Conserved strings in an Ising model with transverse fields on some sites on a square pyramid

Each site has a spin ½ with Pauli matrices X, Y, Z, and a string is a product of these. Find the lowest eigenvalue E₀, and the next, of
  (a) H = Z₁Z₂ + Z₁Z₄ + 2Z₁Z₅ + Z₂Z₃ + 2Z₂Z₅ + Z₃Z₄ + 2Z₃Z₅ + 2Z₄Z₅ − 4X₁
  (b) H = Z₁Z₂ + Z₁Z₄ + Z₁Z₅ + Z₂Z₃ + Z₂Z₅ + Z₃Z₄ + Z₃Z₅ + Z₄Z₅ − 2X₂ − X₄
  (c) H = Z₁Z₂ + Z₁Z₄ + Z₁Z₅ + Z₂Z₃ − Z₂Z₅ + Z₃Z₄ + Z₃Z₅ − Z₄Z₅ − X₃

Lower bounds are rounded down. Percentages come from the rounded numbers as printed.

(a) A sum Σ aP of mutually anticommuting strings squares to Σ a², so it is at least −√(Σ a²). Splitting the terms into such groups,
  −4X₁ + 2Z₁Z₅ ≥ −√(16 + 4) = −2√5
  Z₁Z₂ + Z₂Z₃ + Z₁Z₄ + Z₃Z₄ + 2Z₂Z₅ + 2Z₃Z₅ + 2Z₄Z₅ ≥ −10 (term by term)
and E₀ ≥ −10 − 2√5 ≥ −14.4722.

The independent strings q₁ = Z₂Z₃, q₂ = Z₂Z₄ and q₃ = Z₂Z₅ commute with each other and with every term, so each can be set to ±1. Since Z₁Z₄ = q₂·Z₁Z₂, Z₁Z₅ = q₃·Z₁Z₂, Z₂Z₃ = q₁, Z₂Z₅ = q₃, Z₃Z₄ = q₁q₂, Z₃Z₅ = q₁q₃, Z₄Z₅ = q₂q₃,
  H = q₁ + 2q₃ + q₁q₂ + 2q₁q₃ + 2q₂q₃ + (1 + q₂ + 2q₃)Z₁Z₂ − 4X₁.
Here Z₁Z₂ and X₁ anticommute. In a sector their sum is traceless, and gives a square root with either sign.

Each row is a sector. Its lowest level is the constant, if any, minus the length of each vector of coefficients.
q₁ q₂ q₃ | constant | coefficients of Z₁Z₂, X₁ | lowest level
+ + + | 8 | (4, −4) | 8 − 4√2 ≈ 2.343
+ + − | −4 | (0, −4) | −8
+ − + | 2 | (2, −4) | 2 − 2√5 ≈ −2.472
+ − − | −2 | (−2, −4) | −2 − 2√5 ≈ −6.472
− + + | 0 | (4, −4) | −4√2 ≈ −5.657
− + − | −4 | (0, −4) | −8
− − + | −2 | (2, −4) | −2 − 2√5 ≈ −6.472
− − − | 2 | (−2, −4) | 2 − 2√5 ≈ −2.472

Each choice of the q's and of the roots' signs holds two states. So E₀ = −8, with four states. The next level is −2 − 2√5, and the gap is 6 − 2√5 ≈ 1.5279. The first bound was 81% too low.

(b) Grouping the terms,
  −2X₂ + Z₁Z₂ ≥ −√(4 + 1) = −√5
  −X₄ + Z₁Z₄ ≥ −√(1 + 1) = −√2
  Z₂Z₃ + Z₃Z₄ + Z₁Z₅ + Z₂Z₅ + Z₃Z₅ + Z₄Z₅ ≥ −6 (term by term)
and E₀ ≥ −6 − √2 − √5 ≥ −9.6503.

The independent strings q₁ = Z₁Z₃ and q₂ = Z₁Z₅ commute with each other and with every term, so each can be set to ±1. Since Z₂Z₃ = q₁·Z₁Z₂, Z₂Z₅ = q₂·Z₁Z₂, Z₃Z₄ = q₁·Z₁Z₄, Z₄Z₅ = q₂·Z₁Z₄, Z₁Z₅ = q₂, Z₃Z₅ = q₁q₂,
  H = q₂ + q₁q₂ + (1 + q₁ + q₂)Z₁Z₂ − 2X₂ + (1 + q₁ + q₂)Z₁Z₄ − X₄.
Here Z₁Z₂ and X₂ anticommute, and Z₁Z₄ and X₄ anticommute, while the two groups commute. In a sector both groups and their product are traceless, so each gives a square root with either sign.

q₁ q₂ | constant | coefficients of Z₁Z₂, X₂ | coefficients of Z₁Z₄, X₄ | lowest level
+ + | 2 | (3, −2) | (3, −1) | 2 − √10 − √13 ≈ −4.768
+ − | −2 | (1, −2) | (1, −1) | −2 − √2 − √5 ≈ −5.650
− + | 0 | (1, −2) | (1, −1) | −√2 − √5 ≈ −3.650
− − | 0 | (−1, −2) | (−1, −1) | −√2 − √5 ≈ −3.650

Each choice of the q's and of the roots' signs holds two states. So E₀ = −2 − √2 − √5 ≈ −5.6503, with two states. The next level is 2 − √10 − √13, and the gap is 4 + √2 + √5 − √10 − √13 ≈ 0.8825. The first bound was 71% too low.

(c) Grouping the terms,
  −X₃ + Z₂Z₃ ≥ −√(1 + 1) = −√2
  Z₁Z₂ + Z₁Z₄ + Z₃Z₄ + Z₁Z₅ − Z₂Z₅ + Z₃Z₅ − Z₄Z₅ ≥ −7 (term by term)
and E₀ ≥ −7 − √2 ≥ −8.4143.

The independent strings q₁ = Z₁Z₂, q₂ = Z₁Z₄ and q₃ = Z₁Z₅ commute with each other and with every term, so each can be set to ±1. Since Z₃Z₄ = q₁q₂·Z₂Z₃, Z₃Z₅ = q₁q₃·Z₂Z₃, Z₁Z₂ = q₁, Z₁Z₄ = q₂, Z₁Z₅ = q₃, Z₂Z₅ = q₁q₃, Z₄Z₅ = q₂q₃,
  H = q₁ + q₂ + q₃ − q₁q₃ − q₂q₃ + (1 + q₁q₂ + q₁q₃)Z₂Z₃ − X₃.
Here Z₂Z₃ and X₃ anticommute. In a sector their sum is traceless, and gives a square root with either sign.

q₁ q₂ q₃ | constant | coefficients of Z₂Z₃, X₃ | lowest level
+ + + | 1 | (3, −1) | 1 − √10 ≈ −2.162
+ + − | 3 | (1, −1) | 3 − √2 ≈ 1.586
+ − + | 1 | (1, −1) | 1 − √2 ≈ −0.414
+ − − | −1 | (−1, −1) | −1 − √2 ≈ −2.414
− + + | 1 | (−1, −1) | 1 − √2 ≈ −0.414
− + − | −1 | (1, −1) | −1 − √2 ≈ −2.414
− − + | 1 | (1, −1) | 1 − √2 ≈ −0.414
− − − | −5 | (3, −1) | −5 − √10 ≈ −8.162

Each choice of the q's and of the roots' signs holds two states. So E₀ = −5 − √10 ≈ −8.1623, with two states. The next level is −1 − √2, and the gap is 4 − √2 + √10 ≈ 5.7481. The first bound was 3.1% too low.